Bottom of the lowest band, from local energies, in a hexagonal lattice with space group P622

A particle in the infinite continuum has H = −∇² + V, where

V = −0.5 C₁ + 0.2 C₂
C₁ = cos z
C₂ = [cos(3x − 2y) − cos(3x − y) − cos(2x − 3y) + cos(2x + y) + cos(x − 3y) − cos(x + 2y)] sin z

The coordinates are the phases bᵢ·r of the cell's reciprocal basis, so ∇² = ∂x² + ∂x∂y + ∂y² + 1.5∂z², with energies in units of ħ²b₁²/2m. Reciprocal vectors G = (h, j, l) have integer entries, and |G|² = h² + hj + j² + 1.5l². Bound the least energy E₀, which is measured from V's mean.

Bounds and percentage ranges are rounded outwards (lower limits down, upper ones up). Percentages come from the printed numbers.

Term by term V ≥ −(0.5×1 + 0.2×6) = −1.7, and subdividing the cell proves V ≥ v = −0.921. To improve on E₀ ≥ −0.921, write H = (∇ + ∇S)†·(∇ + ∇S) + ε, with S real and periodic. Here ε = V + ∇²S − |∇S|² is the local energy of exp(−S). The first term is nonnegative and annihilates exp(−S), so min ε ≤ E₀ ≤ max ε (Barta).

Build S from C₁ and C₂. Each symmetrized wave C below has −∇²C = tC, so its coefficient in ∇Cᵢ·∇Cⱼ is that in CᵢCⱼ times (tᵢ + tⱼ − t)/2.

wave | t | size at most
C₁ | 1.5 | 1
C₂ | 8.5 | 6
C₃ = cos x + cos y + cos(x − y) | 1 | 3
C₄ = cos(2x − y) + cos(x − 2y) + cos(x + y) | 3 | 3
C₅ = cos 2z | 6 | 1
C₆ = cos(3x − 2y) + cos(3x − y) + cos(2x − 3y) + cos(2x + y) + cos(x − 3y) + cos(x + 2y) | 7 | 6
C₇ = [cos x + cos y + cos(x − y)] cos 2z | 7 | 3
C₈ = [cos(2x − y) + cos(x − 2y) + cos(x + y)] cos 2z | 9 | 3
C₉ = cos(4x − 2y) + cos(2x − 4y) + cos(2x + 2y) | 12 | 3
C₁₀ = [cos(3x − 2y) + cos(3x − y) + cos(2x − 3y) + cos(2x + y) + cos(x − 3y) + cos(x + 2y)] cos 2z | 13 | 6
C₁₁ = [cos(3x − 2y) − cos(3x − y) − cos(2x − 3y) + cos(2x + y) + cos(x − 3y) − cos(x + 2y)] sin 2z | 13 | 6
C₁₂ = cos 4x + cos 4y + cos(4x − 4y) | 16 | 3
C₁₃ = [cos(4x − 2y) + cos(2x − 4y) + cos(2x + 2y)] cos 2z | 18 | 3
C₁₄ = cos(5x − 4y) + cos(5x − y) + cos(4x − 5y) + cos(4x + y) + cos(x − 5y) + cos(x + 4y) | 21 | 6
C₁₅ = [cos 4x + cos 4y + cos(4x − 4y)] cos 2z | 22 | 3
C₁₆ = cos 5x + cos 5y + cos(5x − 5y) | 25 | 3
C₁₇ = cos(6x − 3y) + cos(3x − 6y) + cos(3x + 3y) | 27 | 3
C₁₈ = [cos(5x − 4y) + cos(5x − y) + cos(4x − 5y) + cos(4x + y) + cos(x − 5y) + cos(x + 4y)] cos 2z | 27 | 6
C₁₉ = cos(6x − 4y) + cos(6x − 2y) + cos(4x − 6y) + cos(4x + 2y) + cos(2x − 6y) + cos(2x + 4y) | 28 | 6
C₂₀ = [cos 5x + cos 5y + cos(5x − 5y)] cos 2z | 31 | 3
C₂₁ = [cos(6x − 3y) + cos(3x − 6y) + cos(3x + 3y)] cos 2z | 33 | 3
C₂₂ = [cos(6x − 4y) + cos(6x − 2y) + cos(4x − 6y) + cos(4x + 2y) + cos(2x − 6y) + cos(2x + 4y)] cos 2z | 34 | 6

C₁² = 1/2 + (1/2) C₅, so |∇C₁|² = 3/4 − (3/4) C₅
C₁C₂ = (1/2) C₁₁, so ∇C₁·∇C₂ = −(3/4) C₁₁
C₂² = 3/2 − (1/2) C₃ − (1/2) C₄ − (3/2) C₅ + (1/2) C₆ + (1/2) C₇ + (1/2) C₈ − (1/2) C₉ − (1/2) C₁₀ − (1/2) C₁₂ + (1/2) C₁₃ + (1/2) C₁₄ + (1/2) C₁₅ − (1/2) C₁₆ − (1/2) C₁₇ − (1/2) C₁₈ + (1/4) C₁₉ + (1/2) C₂₀ + (1/2) C₂₁ − (1/4) C₂₂, so |∇C₂|² = 51/4 − 4 C₃ − (7/2) C₄ − (33/4) C₅ + (5/2) C₆ + (5/2) C₇ + 2 C₈ − (5/4) C₉ − C₁₀ − (1/4) C₁₂ − (1/4) C₁₃ − C₁₄ − (5/4) C₁₅ + 2 C₁₆ + (5/2) C₁₇ + (5/2) C₁₈ − (11/8) C₁₉ − (7/2) C₂₀ − 4 C₂₁ + (17/8) C₂₂

For S = s₁C₁ + s₂C₂, ε has mean −0.75 s₁² − 12.75 s₂², and its terms include C₁ times −0.5 − 1.5 s₁ and C₂ times 0.2 − 8.5 s₂.

The coefficients −1/3 and 2/85 would make ∇²S cancel V. Tuned for a term-by-term estimate, S = −0.33 C₁ + 0.023 C₂ gives
ε = −0.08841975 − 0.005 C₁ + 0.0045 C₂ + 0.002116 C₃ + 0.0018515 C₄ + 0.08603925 C₅ − 0.0013225 C₆ − 0.0013225 C₇ − 0.001058 C₈ + 0.00066125 C₉ + 0.000529 C₁₀ − 0.011385 C₁₁ + 0.00013225 C₁₂ + 0.00013225 C₁₃ + 0.000529 C₁₄ + 0.00066125 C₁₅ − 0.001058 C₁₆ − 0.0013225 C₁₇ − 0.0013225 C₁₈ + 0.000727375 C₁₉ + 0.0018515 C₂₀ + 0.002116 C₂₁ − 0.001124125 C₂₂.
The waves add up to at most 0.26253 in size, so E₀ ≥ −0.3510.

Tuned for the true minimum, S = −0.26 C₁ + 0.023 C₂ gives
ε = −0.05744475 − 0.11 C₁ + 0.0045 C₂ + 0.002116 C₃ + 0.0018515 C₄ + 0.05506425 C₅ − 0.0013225 C₆ − 0.0013225 C₇ − 0.001058 C₈ + 0.00066125 C₉ + 0.000529 C₁₀ − 0.00897 C₁₁ + 0.00013225 C₁₂ + 0.00013225 C₁₃ + 0.000529 C₁₄ + 0.00066125 C₁₅ − 0.001058 C₁₆ − 0.0013225 C₁₇ − 0.0013225 C₁₈ + 0.000727375 C₁₉ + 0.0018515 C₂₀ + 0.002116 C₂₁ − 0.001124125 C₂₂.
Subdivision proves −0.1624 ≤ ε ≤ 0.111 everywhere.

Since min ε is concave in S, it can be maximized numerically, and then proved by subdivision. The listed waves join S in order of their terms' sizes in the last ε above. The shortfall is measured from the upper end of −0.0864 ≤ E₀ ≤ −0.0863, which Ritz's method and a Schur complement give in 465 fully symmetric functions (the ground state is positive, so it has that symmetry).

waves in S | rounded coefficients of C₁, C₂ | E₀ ≥ | relative shortfall | time
C₁ and C₂ | −0.26, 0.023 | −0.1605 | 86% | 0.2 s
+ C₅, C₁₁ | −0.31, 0.023 | −0.1153 | 34% | 0.4 s
+ C₆, C₁₈, C₂₂ | −0.31, 0.023 | −0.1083 | 25% | 0.8 s
+ C₃, C₄, C₁₉, C₂₀, C₂₁ | −0.32, 0.023 | −0.1027 | 19% | 0.9 s
+ C₇, C₈, C₉, C₁₀, C₁₂, C₁₃, C₁₄, C₁₅, C₁₆, C₁₇ | −0.31, 0.023 | −0.0966 | 12% | 0.9 s

The dual of the first row minimizes the energy over densities subject only to the uncertainty relation ⟨−∇²⟩ ≥ (9/16) ⟨C₁⟩²/⟨3/4 − (3/4) C₅⟩ and those for other mixtures of C₁ and C₂. These means are uncertified:

mean of | relaxed density | ground state
C₁ | 0.42 | 0.30
C₂ | −0.30 | −0.07
−∇² | 0.11 | 0.079

Second-order perturbation theory gives −0.5²×(1/2)/1.5 − 0.2²×(3/2)/8.5 ≈ −0.09039, which is provably too low, by 4.6% to 4.8% of |E₀|.